Adsorbed layer on the honeycomb lattice, with V₁, V₂ and W

The infinite honeycomb lattice consists of the integer points (x, y) with x − y not divisible by 3, with metric R² = x² + xy + y². Each site has an occupation n = 0 or 1, and H = Σ V nᵢnⱼ + Σ W nᵢnⱼnₖ, counting each pair once, with couplings labelled by symmetry class. The particles model adatoms on the threefold hollows of a close-packed layer, ignoring any lower symmetry of the substrate. W acts on every image of the equilateral triangle (2,0), (0,1), (1,2) (1 per site).

class | R² | example | pairs per site
1 | 1 | (1,0) to (0,1) | 3/2
2 | 3 | (2,0) to (0,1) | 3

Bound the least energy per site E₀ at each coverage θ from 0 to 1, for (V₁, V₂, W) = (6, 5, 1), (4, 2, 1), (−3, 3, −1), (−3, 1, 1), (5, −1, −2), (−4, 1, 1), (3, 2, −1) and (3, 1, 1).

With spatial averages θ = ⟨n⟩, P = ⟨nᵢnⱼ⟩ and T = ⟨nᵢnⱼnₖ⟩, the energy per site is E = (3/2)V₁P₁ + 3V₂P₂ + WT. An inequality that holds in every state of a small cluster can be averaged over all the cluster's symmetry images. That makes it a linear constraint on these moments in any configuration, periodic or not. Below, a, b, c, … are the values on a cluster's sites, in order, and brackets give the classes of their pairs. Coexisting domains of two structures attain the chord between their points (θ, E). Kanamori's method proves a chord to be E₀ by writing E minus the chord as a sum of nonnegative terms.

For (6, 5, 1), E = 9P₁ + 15P₂ + T. A search of periodic cells suggests these structures, with moments (θ, P₁, P₂, T):
I: the empty lattice; (0, 0, 0, 0); E = 0
II: particles only at (0,1), (2,1), with periods (2,2), (−2,4) (8-site 2×2 cell); (1/4, 0, 0, 0); E = 0
III: particles only where y ≡ 0 mod 3 (6-site √3×√3 cell); (1/3, 1/9, 0, 0); E = 1
IV: particles only where x + y ≡ 0 mod 2 (4-site cell); (1/2, 1/6, 1/6, 0); E = 4
V: vacancies only where y ≡ 0 mod 3 (6-site √3×√3 cell); (2/3, 4/9, 1/3, 0); E = 9
VI: vacancies only at (0,1), (2,1), with periods (2,2), (−2,4) (8-site 2×2 cell); (3/4, 1/2, 1/2, 1/4); E = 49/4
VII: the full lattice; (1, 1, 1, 1); E = 25

Chord I–II is exact, as E = 9P₁ + 15P₂ + T ≥ 0.
On the centred triangle a (1,−1), b (1,0), c (2,0), d (0,1) [ab, bc, bd in class 1; ac, ad, cd in 2], the integer N = a+b+c+d has ⟨N⟩ = 4θ and ⟨N²⟩ = 4θ + 6P₁ + 6P₂, so (N−1)(N−2) ≥ 0 gives L₁ = 1 − 4θ + 3P₁ + 3P₂ ≥ 0.
Chord II–III is exact, as E − (12θ − 3) = 3L₁ + 6P₂ + T ≥ 0.
On the equilateral triangle a (2,0), b (0,1), c (1,2) [all pairs in class 2; abc in T], L₂ = ⟨(1−a)(1−b)(1−c)⟩ = 1 − 3θ + 3P₂ − T ≥ 0.
Chord III–IV is exact, as E − (18θ − 5) = 3L₁ + 2L₂ + 3T ≥ 0.
On the sites of L₁, N = a+b+c+d has ⟨N⟩ = 4θ and ⟨N²⟩ = 4θ + 6P₁ + 6P₂, so (N−2)(N−3) ≥ 0 gives L₃ = 3 − 8θ + 3P₁ + 3P₂ ≥ 0.
Chord IV–V is exact, as E − (30θ − 11) = 2L₂ + 3L₃ + 3T ≥ 0.
On the sites of L₂, ⟨a(1−b)(1−c) + b(1−a)(1−c) + c(1−a)(1−b)⟩ = 3θ − 6P₂ + 3T, so L₄ = θ − 2P₂ + T ≥ 0.
Chord V–VI is exact, as E − (39θ − 17) = 8L₂ + 3L₃ + 9L₄ ≥ 0.
On (1,0), (0,1) [in class 1], L₅ = ⟨(1−a)(1−b)⟩ = 1 − 2θ + P₁ ≥ 0.
Chord VI–VII is exact, as E − (51θ − 26) = 17L₂ + 18L₄ + 9L₅ ≥ 0.

So at chemical potential μ the ground state has θ = 1/4 for 0 < μ < 12, θ = 1/3 for 12 < μ < 18, θ = 1/2 for 18 < μ < 30, θ = 2/3 for 30 < μ < 39 and θ = 3/4 for 39 < μ < 51. A linear program at fixed θ also bounds E₀, starting from the range that the one-site moment leaves each term alone (Fréchet's inequalities). The table gives its bound at the θ of II, III, IV, V and VI as larger clusters are admitted, and the worst gap there, relative to the 17/8 by which IV beats a random arrangement with the same θ, which has E = 49/8.

θ | 1/4 | 1/3 | 1/2 | 2/3 | 3/4 | gap
each term alone (Fréchet) | 0 | 0 | 0 | 8 | 49/4 | 188%
plus L on ≤ 3 sites | 0 | 0 | 5/2 | 8 | 49/4 | 71%
plus L on ≤ 4 sites | 0 | 1 | 4 | 9 | 49/4 | 0

For (4, 2, 1), E = 6P₁ + 6P₂ + T. The candidates are:
I: θ = 0, E = 0
II: θ = 1/4, E = 0
IV: θ = 1/2, E = 2
V: θ = 2/3, E = 14/3
VI: θ = 3/4, E = 25/4
VII: θ = 1, E = 13

Chord I–II is exact, as E = 6P₁ + 6P₂ + T ≥ 0.
Chord II–IV is exact, as E − (8θ − 2) = 2L₁ + T ≥ 0.
Chord IV–V is exact, as E − (16θ − 6) = 2L₃ + T ≥ 0.
Chord V–VI is exact, as E − (19θ − 8) = 2L₂ + 2L₃ + 3L₄ ≥ 0.
Chord VI–VII is exact, as E − (27θ − 14) = 8L₂ + 9L₄ + 6L₅ ≥ 0.
So θ = 1/4 for 0 < μ < 8, θ = 1/2 for 8 < μ < 16, θ = 2/3 for 16 < μ < 19 and θ = 3/4 for 19 < μ < 27.

For (−3, 3, −1), E = −(9/2)P₁ + 9P₂ − T. The candidates are:
I: θ = 0, E = 0
III: θ = 1/3, E = −1/2
VIII: particles only where x − y ≡ 1, 2 mod 6 (4-site cell); (1/2, 1/3, 1/6, 0); E = 0
V: θ = 2/3, E = 1
VII: θ = 1, E = 7/2

On the sites of L₂, ⟨ab(1−c) + ac(1−b) + bc(1−a)⟩ = 3P₂ − 3T, so L₆ = P₂ − T ≥ 0.
On the sites of L₁, N = a−b+c+d has ⟨N⟩ = 2θ and ⟨N²⟩ = 4θ − 6P₁ + 6P₂, so N(N−1) ≥ 0 gives L₇ = θ − 3P₁ + 3P₂ ≥ 0.
Chord I–III is exact, as E + (3/2)θ = L₆ + (3/2)L₇ + (7/2)P₂ ≥ 0.
Chord III–VIII is exact, as E − (3θ − 3/2) = (3/2)L₂ + (3/2)L₇ + (1/2)T ≥ 0.
On the sites of L₁, N = a−b+c+d has ⟨N⟩ = 2θ and ⟨N²⟩ = 4θ − 6P₁ + 6P₂, so (N−1)(N−2) ≥ 0 gives L₈ = 1 − θ − 3P₁ + 3P₂ ≥ 0.
Chord VIII–V is exact, as E − (6θ − 3) = (3/2)L₂ + (3/2)L₈ + (1/2)T ≥ 0.
Chord V–VII is exact, as E − ((15/2)θ − 4) = (5/2)L₂ + (3/2)L₄ + (3/2)L₈ ≥ 0.
So θ = 1/3 for −3/2 < μ < 3, θ = 1/2 for 3 < μ < 6 and θ = 2/3 for 6 < μ < 15/2. At θ = 1/2 the linear program's bound, with Fréchet's inequalities always kept, drops from 0 to −11/24 without L₂. No other single L matters there.

For (−3, 1, 1), E = −(9/2)P₁ + 3P₂ + T. The candidates are:
I: θ = 0, E = 0
VIII: θ = 1/2, E = −1
IX: vacancies only where 4x − y ≡ 1, 2, 5, 7, 10, 11 mod 21 (14-site √7×√7 cell); (4/7, 3/7, 2/7, 0); E = −15/14
V: θ = 2/3, E = −1
VII: θ = 1, E = −1/2

On (1,0), (2,0), (0,1) [ab, ac in 1; bc in 2], (b+c−a)(b+c−a−1) ≥ 0 gives L₉ = θ − 2P₁ + P₂ ≥ 0.
Chord I–VIII is exact, as E + 2θ = (1/2)L₇ + (3/2)L₉ + T ≥ 0.
Chord VIII–IX is exact, as E − (−θ − 1/2) = (1/2)L₈ + (3/2)L₉ + T ≥ 0.
Chord IX–V is exact, as E − ((3/4)θ − 3/2) = (3/4)L₄ + (3/2)L₈ + (1/4)T ≥ 0.
Chord V–VII is exact, as E − ((3/2)θ − 2) = (1/2)L₂ + (3/2)L₄ + (3/2)L₈ ≥ 0.
So θ = 1/2 for −2 < μ < −1, θ = 4/7 for −1 < μ < 3/4 and θ = 2/3 for 3/4 < μ < 3/2. At θ = 4/7 the linear program's bound drops from −15/14 to −31/28 without L₈. No other single L matters there.

For (5, −1, −2), E = (15/2)P₁ − 3P₂ − 2T. The candidates are:
I: θ = 0, E = 0
X: particles only where x − y ≡ 2 mod 3 (2-site cell); (1/2, 0, 1/2, 1/2); E = −5/2
VII: θ = 1, E = 5/2

Chord I–X is exact, as E + 5θ = 5L₄ + 7L₆ + (15/2)P₁ ≥ 0.
Chord X–VII is exact, as E − (10θ − 15/2) = 5L₄ + (15/2)L₅ + 7L₆ ≥ 0.
So θ = 1/2 for −5 < μ < 10.

For (−4, 1, 1), E = −6P₁ + 3P₂ + T. The candidates are:
I: θ = 0, E = 0
IX: θ = 4/7, E = −12/7
VII: θ = 1, E = −2

Chord I–IX is exact, as E + 3θ = 3L₉ + T ≥ 0.
Chord IX–VII is exact, as E − (−(2/3)θ − 4/3) = L₄ + (4/3)L₈ + L₉ ≥ 0.
So θ = 4/7 for −3 < μ < −2/3. At θ = 4/7 the linear program's bound drops from −12/7 to −13/7 without L₉. No other single L matters there.

For (3, 2, −1), E = (9/2)P₁ + 6P₂ − T. The candidates are:
I: θ = 0, E = 0
II: θ = 1/4, E = 0
III: θ = 1/3, E = 1/2
IV: θ = 1/2, E = 7/4
XI: vacancies only where x − y ≡ 1, 5 mod 9 (6-site cell); (2/3, 1/3, 4/9, 1/3); E = 23/6
VI: θ = 3/4, E = 5
VII: θ = 1, E = 19/2

Chord I–II is exact, as E = L₆ + (9/2)P₁ + 5P₂ ≥ 0.
Chord II–III is exact, as E − (6θ − 3/2) = (3/2)L₁ + L₆ + (1/2)P₂ ≥ 0.
On a (3,−1), b (1,0), c (2,0), d (−1,1), e (0,1), f (2,1), g (0,2), k (1,2), l (1,3), add these lines, whose means follow the arrows:
  −(a + d + l) − 2(b + c + e + f + g + k) → −15θ
  ac + bc + be + cf + de + eg + fk + gk + kl → 9P₁
  ab + af + bd + bf + bg + ce + ck + dg + ek + fg + fl + gl → 12P₂
  −(bfg + cek) → −2T
Over 2⁹ states the least sum is −4, so L₁₀ = 4 − 15θ + 9P₁ + 12P₂ − 2T ≥ 0.
Chord III–IV is exact, as E − ((15/2)θ − 2) = (1/2)L₁₀ ≥ 0.
On the regular hexagon a (1,0), b (2,0), c (0,1), d (2,1), e (0,2), f (1,2), add:
  −2(a + b + c + d + e + f) → −12θ
  ab + ac + bd + ce + df + ef → 6P₁
  ad + ae + bc + bf + cf + de → 6P₂
  −(ade + bcf) → −2T
Over 2⁶ states the least sum is −4, so L₁₁ = 2 − 6θ + 3P₁ + 3P₂ − T ≥ 0.
Chord IV–XI is exact, as E − ((25/2)θ − 9/2) = (1/2)L₂ + L₃ + (1/2)L₁₁ ≥ 0.
Chord XI–VI is exact, as E − (14θ − 11/2) = L₂ + L₃ + (3/2)L₅ ≥ 0.
Chord VI–VII is exact, as E − (18θ − 17/2) = 4L₂ + 3L₄ + (9/2)L₅ ≥ 0.
So θ = 1/4 for 0 < μ < 6, θ = 1/3 for 6 < μ < 15/2, θ = 1/2 for 15/2 < μ < 25/2, θ = 2/3 for 25/2 < μ < 14 and θ = 3/4 for 14 < μ < 18.

For (3, 1, 1), E = (9/2)P₁ + 3P₂ + T. The candidates are:
I: θ = 0, E = 0
II: θ = 1/4, E = 0
XII: particles only where x − y ≡ 1, 5 mod 9 (6-site cell); (1/3, 0, 1/9, 0); E = 1/3
IV: θ = 1/2, E = 5/4
V: θ = 2/3, E = 3
VI: θ = 3/4, E = 4
VII: θ = 1, E = 17/2

Chord I–II is exact, as E = (9/2)P₁ + 3P₂ + T ≥ 0.
Chord II–XII is exact, as E − (4θ − 1) = L₁ + (3/2)P₁ + T ≥ 0.
On the sites of L₁₁, add:
  −(a + b + c + d + e + f) → −6θ
  ab + ac + bd + ce + df + ef → 6P₁
  ade + bcf → 2T
Over 2⁶ states the least sum is −2, so L₁₂ = 1 − 3θ + 3P₁ + T ≥ 0.
Chord XII–IV is exact, as E − ((11/2)θ − 3/2) = L₁ + (1/2)L₁₂ + (1/2)T ≥ 0.
On the sites of L₁₀, add:
  −2(a + c + d + e + k + l) − 3(b + f + g) → −21θ
  ac + bc + be + cf + de + eg + fk + gk + kl → 9P₁
  ab + af + bd + dg + fl + gl → 6P₂
  bfg + cek → 2T
Over 2⁹ states the least sum is −8, so L₁₃ = 8 − 21θ + 9P₁ + 6P₂ + 2T ≥ 0.
Chord IV–V is exact, as E − ((21/2)θ − 4) = (1/2)L₁₃ ≥ 0.
Chord V–VI is exact, as E − (12θ − 5) = (1/2)L₂ + (3/2)L₃ + (3/2)L₄ ≥ 0.
Chord VI–VII is exact, as E − (18θ − 19/2) = 5L₂ + 6L₄ + (9/2)L₅ ≥ 0.
So θ = 1/4 for 0 < μ < 4, θ = 1/3 for 4 < μ < 11/2, θ = 1/2 for 11/2 < μ < 21/2, θ = 2/3 for 21/2 < μ < 12 and θ = 3/4 for 12 < μ < 18.

The searches whose results were kept took 0.9 s.